Weighted clusters for the spin-1 Heisenberg model on a 3/8-depleted body-centred cubic lattice, J = (0.5, 1)

Spins 1 sit on an infinite body-centred cubic lattice with 3/8 of its sites removed. Its 3D cell has five sites (A1, A2, B1, B2, C), and B1(−1,−1,−1) is B1 shifted by (−1,−1,−1) cells. Each cell's twelve bonds form two symmetry classes:
class 1, J₁ = 0.5: A1–B1, A1–B1(−1,−1,−1), A1–B2, A1–B2(0,1,0), A2–B1, A2–B1(0,−1,0), A2–B2, A2–B2(1,1,1) (making sheets)
class 2, J₂ = 1: A1–C, A1–C(−1,0,0), A2–C, A2–C(0,0,1) (making sheets)
H = Σ J Sᵢ·Sⱼ counts each bond once, with ħ = 1. Bound the ground-state energy per site, e.

Bounds are rounded outwards (lower ones down, upper ones up), and a tiny safety margin can shift even round values. Gaps and percentages come from the printed numbers.

Let c₁, c₂ be the means of ⟨S·S⟩ over each class. Then e = 0.8 c₁ + 0.8 c₂. Adding angular momenta shows 4c₂ ≥ −5 on a four-arm star (C, A1, A2, A1(1,0,0), A2(0,0,−1)) and 4c₁ + 2c₂ ≥ −7 on a six-arm star (A1, B1, B2, C, B2(0,1,0), C(−1,0,0), B1(−1,−1,−1)). Multiplying by 0.1 and 0.2 and summing gives e ≥ −1.9000.

Any state bounds e from above. These repeat a unit along the given cell vectors, perhaps with commuting or disjoint gates on top, so that interval arithmetic can evaluate them on the infinite lattice.
optimized unit | repeated by | e ≤
five unentangled spins | (1,0,0) (0,1,0) (0,0,1) | −1.6 + 10⁻⁶
five spins with 12 commuting gates exp(−iθSᶻSᶻ), one a bond, in local axes | (1,0,0) (0,1,0) (0,0,1) | −1.7754
two 10-site clusters | (1,2,1) (1,0,2) (1,0,0) | −1.7117
two 10-site clusters joined by six 3-site gates | (1,2,1) (1,0,2) (1,0,0) | −1.7677

For Anderson's cluster bound, spread one cell's total couplings, 4 for c₁ and 4 for c₂, over the matching terms in a cluster, to make an operator W. Averaged over its symmetry copies, ⟨W⟩ = 5e in the ground state, so e ≥ λ/5 for its lowest eigenvalue λ. The weights can be tuned, and other terms added with weights that cancel over equivalent places, since neither changes that average. These are six of 46 clusters tried with tuned weights, each the best trade-off of bound and simplicity in its size range, except V, picked as a weaker contrast:
I, a class-2 bond with two of its eight neighbours: A1, C, B1, B2
II, a class-2 bond with three of its eight neighbours: A1, C, C(−1,0,0), B1, B2
III, A1 with its six neighbours: A1, C, C(−1,0,0), B1, B2, B2(0,1,0), B1(−1,−1,−1)
IV, a class-2 bond with six of its eight neighbours: A1, C, A2, C(−1,0,0), B1, B2, B2(0,1,0), B1(−1,−1,−1)
V, a class-1 square with four of its twelve neighbours: A1, B1, A2(0,1,0), B2(0,1,0), C, C(−1,0,0), C(0,1,0), C(0,1,1)
VI, a class-2 bond with seven of its eight neighbours and one further site: A1, C, A2, A2(0,0,−1), C(−1,0,0), B1, B2, A2(−1,0,−1), B2(0,1,0), B1(−1,−1,−1)

The table has certified lower bounds on e, with the number of free weights in brackets. The gap is from a row's best bound to the best trial state's energy, relative to that energy's magnitude, 1.7754.
cluster | sites | bonds by class | equal weights | tuned weights | added pair terms | added four-site terms | gap | seconds
I | 4 | 2+1 | −2.1942 | none free | none free | none free | 24% | <0.1
II | 5 | 2+2 | −2.0001 | −2.0001 (1) | −2.0001 (2) | none free | 13% | 0.2
III | 7 | 4+2 | −1.8994 | none free | none free | none free | 7.0% | <0.1
IV | 8 | 6+3 | −1.9603 | −1.8949 (4) | −1.8919 (14) | −1.8919 (41) | 6.6% | 1
V | 8 | 4+4 | −1.9798 | none free | none free | none free | 12% | <0.1
VI | 10 | 8+5 | −1.9963 | −1.8875 (7) | −1.8851 (26) | not run | 6.2% | 32
On VI, tuned weights close 49% of the gap from −1.9963 and added pair terms 1.1%. The 7 sites of III beat the 8 of V by 0.0804.

Number the sites of IV from 1 to 8. Each row's terms share its weight evenly.
for | terms | equal weight | mean in a ground state of that W | tuned weight
c₁ | 1–5, 1–6 | 4/3 | −1.082 | 2.1
c₁ | 1–7, 1–8 | 4/3 | −1.057 | 2
c₁ | 3–5, 3–6 | 4/3 | −1.228 | −0.1
c₂ | 1–2 | 4/3 | −1.200 | 1.9
c₂ | 1–4 | 4/3 | −1.322 | 1.9
c₂ | 2–3 | 4/3 | −1.462 | 0.2
Equal weights let c₂ be −1.462 on 2–3 but −1.200 on the equivalent 1–2. Tuning gives these two terms the weights 0.20 and 1.9, and both means become −1.289 in a mixture of the tuned W's lowest states. For total Sᶻ = 2, 3, 4, 5, 6, W's lowest levels are −9.4752, −9.4752, −9.4752, −9.3916, −9.2538, and no other sector goes below the least of them. With these rounded weights, interval Cholesky factorization proves W ≥ −9.4752, so e ≥ −1.8951. The table's −1.8949 comes from a separate certificate, with the weights tuned to seven decimals.

That optimum still tells apart operators that the lattice makes equivalent. Added terms equalize the set below, the best of up to four tried, using one of the ten further free weights.
added terms | mean beforehand | weight
S·S on 2–5, 2–6 | 0.971 | −0.98
S·S on 4–7, 4–8 | 0.989 | 0.98
The six earlier weights are now 2, 2.22, −0.22, 2, 1.73, 0.27. With this rounding, W ≥ −9.4591, so e ≥ −1.8919, a gain of 0.0032.

The best lower bound is the table's entry for VI with added pair terms, whose certificate isn't printed. So −1.8851 ≤ e ≤ −1.7754, which is 0.1754 to 0.2851 below the unentangled state's −1.6. Quantum Monte Carlo on 1080 sites at temperature 1/20 gives an uncertified −1.8009 ± 0.0004, 77% of the way from the lower bound to the upper.
uncertified mean | optimum of cluster VI | best trial state | difference × coefficient in e
c₁ | −1.1132 | −1.0817 | 0.0252
c₂ | −1.2431 | −1.1376 | 0.0844
The last column adds up to 0.1096, which differs from cluster VI's gap of 0.1097 owing to rounding.

Retuning cluster IV, without added terms, at other values of J₁ gives these bounds, beside its uncertified means:
J₁ | e ≥ | c₁ | c₂
−0.1 | −1.2690 | 0.70 | −1.45
0.1 | −1.2746 | −0.74 | −1.44
0.3 | −1.5617 | −0.99 | −1.36
0.7 | −2.2486 | −1.13 | −1.23
0.9 | −2.6142 | −1.16 | −1.19
1.3 | −3.3660 | −1.19 | −1.11
Used as a trial state at another J₁, the original ground state has energy e + (1.6 c₁)(J₁ − 0.5), which can't be below that row's bound. Since e ≤ −1.7754, J₁ = 1.3 gives c₁ ≥ (−3.3660 + 1.7754)/1.28 ≥ −1.243 and J₁ = 0.1 gives c₁ ≤ (−1.2746 + 1.7754)/(−0.64) ≤ −0.782.